Extinction rate of branching run-and-tumble particles

Each site of an infinite chain is empty (0) or holds a particle (moving right, R, or left, L). Strings of adjacent sites change as follows:
R → 0 and L → 0 at rate 1 each
R0 → 0R and 0L → L0 at rate 2 each
R → L and L → R at rate 1 each
R0 → RR and 0L → LL at rate 0.25 each
Bound the gap α above the empty state: the supremum of the rates at which the mean particle number decays exponentially from every finite start.

Bounds are rounded outwards (lower ones down, upper ones up). Percentages come from the printed bounds.

Let [w] count the occurrences of a pattern w, with * for any site, and let a prime denote the expected rate of change. Empty sites can be eliminated, as in [R0] = [R] − [RL] − [RR]. Then
[L]′ = −1.75[L] + [R] − 0.25[LL] − 0.25[RL]
[R]′ = [L] − 1.75[R] − 0.25[RL] − 0.25[RR]

Lower bounds. These equations need not close. It is enough to find a combination F, at least a multiple of the particle number, with F′ ≤ −γF in every finite configuration; then α ≥ γ.
- F = [L] + [R] has F′ = −0.75[L] − 0.75[R] − 0.25[LL] − 0.5[RL] − 0.25[RR]. On the configurations R, L, RR, RL, LR, LL, −F′/F is 0.75, 0.75, 0.88, 1.00, 0.75, 0.88. In general −F′ − 0.75F = 0.25[RR] + 0.5[RL] + 0.25[LL] ≥ 0, so α ≥ 0.75.

Upper bounds. Ending the process once its particles span more than 2 sites only speeds the decay. The shapes R, L, RR, RL, LR, LL then have the generator G = [[−2.25,1,0.25,0,0,0], [1,−2.25,0,0,0,0.25], [2,0,−6.25,1,1,0], [1,1,1,−4,0,1], [1,1,1,0,−8.5,1], [0,2,0,1,1,−6.25]]. The vector f = (9, 9, 6, 10, 4, 6) has −Gf = (9.75, 9.75, 5.5, 10, 4, 5.5) ≤ 1.09f, so α ≤ 1.09. Widths 1, 2, 3, 5, 7 with f optimized give 1.25, 1.08, 0.959, 0.858, 0.818 (the last in 2 s).

An F with F′ ≥ −γF likewise gives α ≤ γ. Linear programs over the patterns up to each length, verified in integers, give:
length | α ≥ | α ≤ | seconds
1 | 0.750 | 1.00 | 0.2
2 | 0.771 | 0.939 | 0.2
3 | 0.778 | 0.894 | 0.3
4 | 0.780 | 0.862 | 0.7
5 | 0.781 | 0.838 | 7

So 0.781 ≤ α ≤ 0.818, a width of 4.5% of the upper bound. Counts of single sites reach 92% of the upper bound.